A quantum dot of 22 unit cubes in three layers

Layer 1:
A B ·
C D ·
E F G

Layer 2:
H I ·
J K L
M N O

Layer 3:
P · ·
Q R S
T U V

Layers are stacked along z, with x to the right and y up the page. Bound the lowest eigenvalue λ of the continuum −∇² in the union of A to V, with ψ = 0 on its surface. Where is the coarse lower bound's slack?

Bounds are rounded outwards (lower ones down, upper ones up). Gaps come from the printed bounds.

Enlarging the dot lowers λ, so the enclosing 3×3×3 box gives λ ≥ π²(1/9 + 1/9 + 1/9) ≥ 3.289. The ball of the same volume 22, with a radius just under 1.7383, lies lower too (Faber–Krahn), so λ ≥ π²/1.7383² ≥ 3.266. Along a wall-to-wall chord of length ℓ, the kinetic energy is at least π²/ℓ² per unit probability. Summed over the axis-parallel chords through a point, 1/ℓ² is 1/9 + 1/9 + 1/9 = 1/3 in E, F, J, K, M, N, Q and T; 1/9 + 1/9 + 1/4 = 17/36 in A, C, D, H, O, R, U and V; 1/9 + 1/4 + 1/4 = 11/18 in B, I, L and S; 1/9 + 1/9 + 1 = 11/9 in G and P. So λ ≥ π²/3 ≥ 3.289.

A plane section, which costs at least its own lowest level (certified separately), can replace two of the chords. Each cube then pays for its section and for the chord normal to it.

normal | sections and their lower bounds | a cheapest cube | λ ≥
x | ACEHJMPQT 2.19; BDFIKNRU 2.72; GLOSV 4.69 | E: 2.19 + π²/9 | 3.28
y | EFGMNOTUV 2.19; CDJKLQRS 2.72; ABHIP 4.69 | E: 2.19 + π²/9 | 3.28
z | HIJKLMNO 2.72; ABCDEFG, PQRSTUV 3.47 | H: 2.72 + π²/9 | 3.81

The inscribed 2×3×2 box ABCDEFHIJKMN gives λ ≤ 11π²/18 ≤ 6.032. A better trial state mixes the normalized ground states of four boxes, each extended by zero: u₁ on ABCDEFHIJKMN (2×3×2, level 6.032), u₂ on CDEFJKMNQRTU (2×2×3, level 6.032), u₃ on JKLMNOQRSTUV (3×2×2, level 6.032) and u₄ on ACEHJMPQT (1×3×3, level 12.07). Where they overlap, (∫uᵢuⱼ, ∫∇uᵢ·∇uⱼ) is (0.656, 3.06) for u₁u₂ and u₂u₃; (0.208, −0.0572) for u₁u₃; (0.486, 2.27) for u₁u₄ and u₂u₄; (0.235, 0.774) for u₃u₄. These are rounded to the safe side, and ψ = 10u₁ + 3u₂ + 10u₃ + u₄ has ∫ψ² ≥ 347.656 and ∫|∇ψ|² ≤ 1703.018, so λ ≤ 4.899.

Hersch's method gives each shared face its own number p, and adds p∫ψ² over that face to the energy on one side and −p∫ψ² on the other, which changes nothing in total. Each cube then separates into intervals with these Robin coefficients at their ends (∞ at walls), and λ is at least the lowest cube's level. The table gives each interval's two coefficients and its ground state, with rounded constants and coordinates measured within the cube, and adds up the exact levels, each rounded down.

cube | x ends: ground state | y | z | level ≥
A | (∞, −0.2): sin(1.43x) | (−0.7, ∞): sin(0.921(1−y)) | (∞, −0.5): sin(1.17z) | 2.05 + 0.84 + 1.35 = 4.24
B | (0.2, ∞): sin(1.69(1−x)) | (−0.7, ∞): sin(0.921(1−y)) | (∞, −0.8): sin(0.759z) | 2.85 + 0.84 + 0.57 = 4.26
C | (∞, −0.3): sin(1.35x) | (0.5, 0.7): cos(1.04y − 0.45) | (∞, −0.5): sin(1.17z) | 1.82 + 1.08 + 1.35 = 4.25
D | (0.3, ∞): sin(1.74(1−x)) | (0.1, 0.7): cos(0.825y − 0.12) | (∞, −0.8): sin(0.759z) | 3.03 + 0.67 + 0.57 = 4.27
E | (∞, −0.3): sin(1.35x) | (∞, −0.5): sin(1.17y) | (∞, −0.6): sin(1.05z) | 1.82 + 1.35 + 1.10 = 4.27
F | (0.3, 1.8): cos(1.22x − 0.24) | (∞, −0.1): sin(1.50y) | (∞, −0.8): sin(0.759z) | 1.48 + 2.26 + 0.57 = 4.31
G | (−1.8, ∞): sinh(1.68(1−x)) | (∞, ∞): sin(πy) | (∞, −1.8): sinh(1.68z) | −2.82 + 9.86 − 2.82 = 4.22
H | (∞, 0): sin(πx/2) | (−1, ∞): (1−y) | (0.5, 1.8): cos(1.31z − 0.37) | 2.46 + 1.71 = 4.17
I | (0, ∞): cos(πx/2) | (−1.6, ∞): sinh(1.43(1−y)) | (0.8, ∞): sin(1.96(1−z)) | 2.46 − 2.04 + 3.83 = 4.25
J | (∞, −0.3): sin(1.35x) | (0.4, 1): cos(1.09y − 0.35) | (0.5, 0.8): cos(1.08z − 0.44) | 1.82 + 1.19 + 1.15 = 4.16
K | (0.3, 1.6): cos(1.18x − 0.25) | (0.3, 1.6): cos(1.18y − 0.25) | (0.8, 0.8): cos(1.19z − 0.59) | 1.39 + 1.39 + 1.40 = 4.18
L | (−1.6, ∞): sinh(1.43(1−x)) | (0, ∞): cos(πy/2) | (∞, 0.8): sin(1.96z) | −2.04 + 2.46 + 3.83 = 4.25
M | (∞, −0.4): sin(1.26x) | (∞, −0.4): sin(1.26y) | (0.6, 0.6): cos(1.04z − 0.52) | 1.59 + 1.59 + 1.08 = 4.26
N | (0.4, 1): cos(1.09x − 0.35) | (∞, −0.3): sin(1.35y) | (0.8, 0.5): cos(1.08z − 0.64) | 1.19 + 1.82 + 1.15 = 4.16
O | (−1, ∞): (1−x) | (∞, 0): sin(πy/2) | (1.8, 0.5): cos(1.31z − 0.94) | 2.46 + 1.71 = 4.17
P | (∞, ∞): sin(πx) | (−1.8, ∞): sinh(1.68(1−y)) | (−1.8, ∞): sinh(1.68(1−z)) | 9.86 − 2.82 − 2.82 = 4.22
Q | (∞, −0.1): sin(1.50x) | (0.3, 1.8): cos(1.22y − 0.24) | (−0.8, ∞): sin(0.759(1−z)) | 2.26 + 1.48 + 0.57 = 4.31
R | (0.1, 0.7): cos(0.825x − 0.12) | (0.3, ∞): sin(1.74(1−y)) | (−0.8, ∞): sin(0.759(1−z)) | 0.67 + 3.03 + 0.57 = 4.27
S | (−0.7, ∞): sin(0.921(1−x)) | (0.2, ∞): sin(1.69(1−y)) | (−0.8, ∞): sin(0.759(1−z)) | 0.84 + 2.85 + 0.57 = 4.26
T | (∞, −0.5): sin(1.17x) | (∞, −0.3): sin(1.35y) | (−0.6, ∞): sin(1.05(1−z)) | 1.35 + 1.82 + 1.10 = 4.27
U | (0.5, 0.7): cos(1.04x − 0.45) | (∞, −0.3): sin(1.35y) | (−0.5, ∞): sin(1.17(1−z)) | 1.08 + 1.82 + 1.35 = 4.25
V | (−0.7, ∞): sin(0.921(1−x)) | (∞, −0.2): sin(1.43y) | (−0.5, ∞): sin(1.17(1−z)) | 0.84 + 2.05 + 1.35 = 4.24

Hence λ ≥ 4.16, set by J and N, which beats the planes' 3.81. Subdividing tightens this. Each row below uses the optimal p on its grid for the lower bound, and Rayleigh–Ritz with piecewise triquadratic functions for the upper one. Graded parts grow as 1:3:5 from both ends.

parts per side | numbers p | functions | lower | upper | gap/upper | time
1 | 40 | 89 | 4.23 | 4.56 | 7.2% | 10 ms
2 equal | 424 | 1027 | 4.34 | 4.51 | 3.8% | 70 ms
4 equal | 3808 | 9671 | 4.410 | 4.489 | 1.8% | 1.5 s
4 graded | 3808 | 9671 | 4.427 | 4.484 | 1.3% | 1.5 s
6 graded | 13320 | 34379 | 4.451 | 4.481 | 0.67% | 15 s

With undivided cubes, the best p makes all 22 levels equal, and their Lagrange multipliers act as probabilities. On the best trial state the 22 inequalities have a total slack of 4.481 − 4.23 ≈ 0.25. The shares, uncertified, are:

cube | multiplier | trial probability | slack
K | 22.9% | 21.5% | 46.8%
J, N (each) | 12.3% | 13.2% | 5.0%
M | 5.1% | 6.4% | 0.1%
D, R (each) | 6.0% | 6.0% | 3.8%
C, U (each) | 4.6% | 4.8% | 0.6%
F, Q (each) | 3.1% | 3.2% | 5.8%
H, O (each) | 2.7% | 2.2% | 4.2%
I, L (each) | 2.7% | 2.1% | 5.2%
E, T (each) | 1.7% | 2.0% | 0.1%
B, S (each) | 1.4% | 1.2% | 0.4%
A, V (each) | 1.2% | 1.1% | 0.1%
G, P (each) | 0.3% | 0.2% | 1.6%
sum as rounded | 100.0% | 99.9% | 100.5%